Building the Kantorovich potential of six dipoles on 11 sites of a kagome lattice

A finite lattice model has six dipoles, at most one per site. Along two unit vectors at 60°, the sites are A (1,0), B (3,0), C (1,1), D (2,1), E (3,1), F (1,2), G (0,3), H (1,3), J (2,3), K (3,3), L (1,4):

  A   B
   C D E
    F
   G H J K
      L

The dipolar pair energy 400/r³ is rounded to w = 400, 77, 50, 22, 15, 10, 9, 6, 5 at squared distances r² = 1, 3, 4, 7, 9, 12, 13, 16, 19. The mean occupations are ρ = A 0.2, B 0.2, C 0.4, D 0.4, E 0.4, F 0.8, G 0.8, H 0.8, J 0.8, K 0.4, L 0.8. A plan is a mixture of configurations (lists of occupied sites) with these means, and V is the least mean repulsion of any plan. No quantum state with these occupations has less.

The pair energies are
   B   C   D   E   F   G   H   J   K   L
A 50 400  77  22  50  22  15   9   5   6
B     77 400 400  50  15  22  22  15  10
C        400  50 400  77  50  22  10  15
D            400 400  50  77  50  22  22
E                 77  22  50  77  50  22
F                    400 400  77  22  50
G                        400  50  15  77
H                            400  50 400
J                                400 400
K                                     77

Given any potential u on the sites, call a configuration's repulsion minus its sum of u its net energy. If c is the lowest of the 462 net energies, averaging gives V ≥ c + Σ u_i ρ_i. Start from u = 0. The lowest configuration is ABEGKL, so V ≥ c = 50 + 22 + 22 + 5 + 6 + 400 + 15 + 15 + 10 + 22 + 50 + 22 + 15 + 77 + 77 = 808.

If every lowest configuration has at most k dipoles in a set S, but ρ(S) > k, raising u on S by δ gains δ(ρ(S) − k), until a fuller configuration ties. Each step scans many sets for an S with a large gain. It lists the configurations that are lowest, then one that ties with them soonest and its present net energy.
1. S = HJ has ρ = 1.6 but gets none from ABEGKL. ABGHJK has 2 there, at 1490, so δ = 682/2 = 341. Now u = (0, 0, 0, 0, 0, 0, 0, 341, 341, 0, 0), c = 808, V ≥ 1353.6.
2. S = FGHJKL has ρ = 4.4 but gets at most 4 from ABEGKL, ABGHJK. AFGJKL has 5 there, at 1660 − 341 = 1319, so δ = 511. Now u = (0, 0, 0, 0, 0, 511, 511, 852, 852, 511, 511), c = −1236, V ≥ 1558.
3. S = CDFHJL has ρ = 4 but gets at most 3 from ABGHJK, AFGJKL. AFHJKL has 4 there, at 2361 − 511 − 852 − 852 − 511 − 511 = −876, so δ = 360. Now u = (0, 0, 360, 360, 0, 871, 511, 1212, 1212, 511, 871), c = −2316, V ≥ 1918.
4. S = FGH has ρ = 2.4 but gets 2 from AFGJKL, AFHJKL. AFGHJK has 3 there, at 2315 − 871 − 511 − 1212 − 1212 − 511 = −2002, so δ = 314. Now u = (0, 0, 360, 360, 0, 1185, 825, 1526, 1212, 511, 871), c = −2944, V ≥ 2043.6.
5. S = DEH has ρ = 1.6 but gets at most 1 from AFGHJK, AFGJKL, AFHJKL. DFHJKL has 2 there, at 2847 − 360 − 1185 − 1526 − 1212 − 511 − 871 = −2818, so δ = 126. Now u = (0, 0, 360, 486, 126, 1185, 825, 1652, 1212, 511, 871), c = −3070, V ≥ 2119.2.
6. S = ABCDEFGJL has ρ = 4.8 but gets 4 from AFGHJK, AFHJKL, DFHJKL. ADGHJL has 5 there, at 2055 − 486 − 825 − 1652 − 1212 − 871 = −2991, so δ = 79. Now u = (79, 79, 439, 565, 205, 1264, 904, 1652, 1291, 511, 950), c = −3386, V ≥ 2182.4.
7. S = BCDE has ρ = 1.4 but gets at most 1 from ADGHJL, AEFHJL, AFGHJK, AFHJKL, DFHJKL. CEGHJL has 2 there, at 2112 − 439 − 205 − 904 − 1652 − 1291 − 950 = −3329, so δ = 57. Now u = (79, 136, 496, 622, 262, 1264, 904, 1652, 1291, 511, 950), c = −3443, V ≥ 2205.2.
8. S = ACFG has ρ = 2.2 but gets at most 2 from ADGHJL, AEFHJL, CEGHJL, DFHJKL. AEFGJL has 3 there, at 1361 − 79 − 262 − 1264 − 904 − 1291 − 950 = −3389, so δ = 54. Now u = (133, 136, 550, 622, 262, 1318, 958, 1652, 1291, 511, 950), c = −3551, V ≥ 2216.
9. S = BCF has ρ = 1.4 but gets at most 1 from ADGHJL, AEFGJL, AEFHJL, CEGHJL. CEFHJL has 2 there, at 2490 − 550 − 262 − 1318 − 1652 − 1291 − 950 = −3533, so δ = 18. Now u = (133, 154, 568, 622, 262, 1336, 958, 1652, 1291, 511, 950), c = −3569, V ≥ 2223.2.
10. S = ABCD has ρ = 1.2 but gets 1 from AEFGJL, AEFHJL, CEFHJL, CEGHJL. BCFHJL has 2 there, at 2395 − 154 − 568 − 1336 − 1652 − 1291 − 950 = −3556, so δ = 13. Now u = (146, 167, 581, 635, 262, 1336, 958, 1652, 1291, 511, 950), c = −3582, V ≥ 2225.8.
11. S = DJK has ρ = 1.6 but gets 1 from AEFGJL, AEFHJL, BCFHJL, CEFHJL, CEGHJL. DFGHKL has 2 there, at 2462 − 635 − 1336 − 958 − 1652 − 511 − 950 = −3580, so δ = 2. Now u = (146, 167, 581, 637, 262, 1336, 958, 1652, 1293, 513, 950), c = −3584, V ≥ 2227.
12. S = DJ has ρ = 1.2 but gets 1 from AEFGJL, AEFHJL, BCFHJL, CEFHJL, CEGHJL, DFGHKL. ADFHJL has 2 there, at 2433 − 146 − 637 − 1336 − 1652 − 1293 − 950 = −3581, so δ = 3. Now u = (146, 167, 581, 640, 262, 1336, 958, 1652, 1296, 513, 950), c = −3587, V ≥ 2227.6.
13. S = BDEJK has ρ = 2.2 but gets 2 from ADFHJL, ADGHJL, AEFGJL, AEFHJL, BCFHJL, CDGHJL, CEFHJL, CEGHJL, DFGHKL. BFGHJK has 3 there, at 2338 − 167 − 1336 − 958 − 1652 − 1296 − 513 = −3584, so δ = 3. Now u = (146, 170, 581, 643, 265, 1336, 958, 1652, 1299, 516, 950), c = −3593, V ≥ 2228.2.

The lowest configurations can now be mixed into ρ, and such a plan attains the bound:
probability | configuration | repulsion | sum of u
0.2 | AEFGJL | 1361 | 4954
0.2 | BFGHJK | 2338 | 5931
0.2 | CDGHJL | 2490 | 6083
0.2 | CEFHJL | 2490 | 6083
0.2 | DFGHKL | 2462 | 6055
Hence V = 0.2·1361 + 0.2·2338 + 0.2·2490 + 0.2·2490 + 0.2·2462 = 2228.2, which is 400.52 below the mean field, Σ_{i<j} w_ij ρ_i ρ_j = 2628.72. Relative to that 400.52, the gap was 355% initially, 77% after step 3, 5.7% after step 7, 0.60% after step 10 and 0.15% after step 12.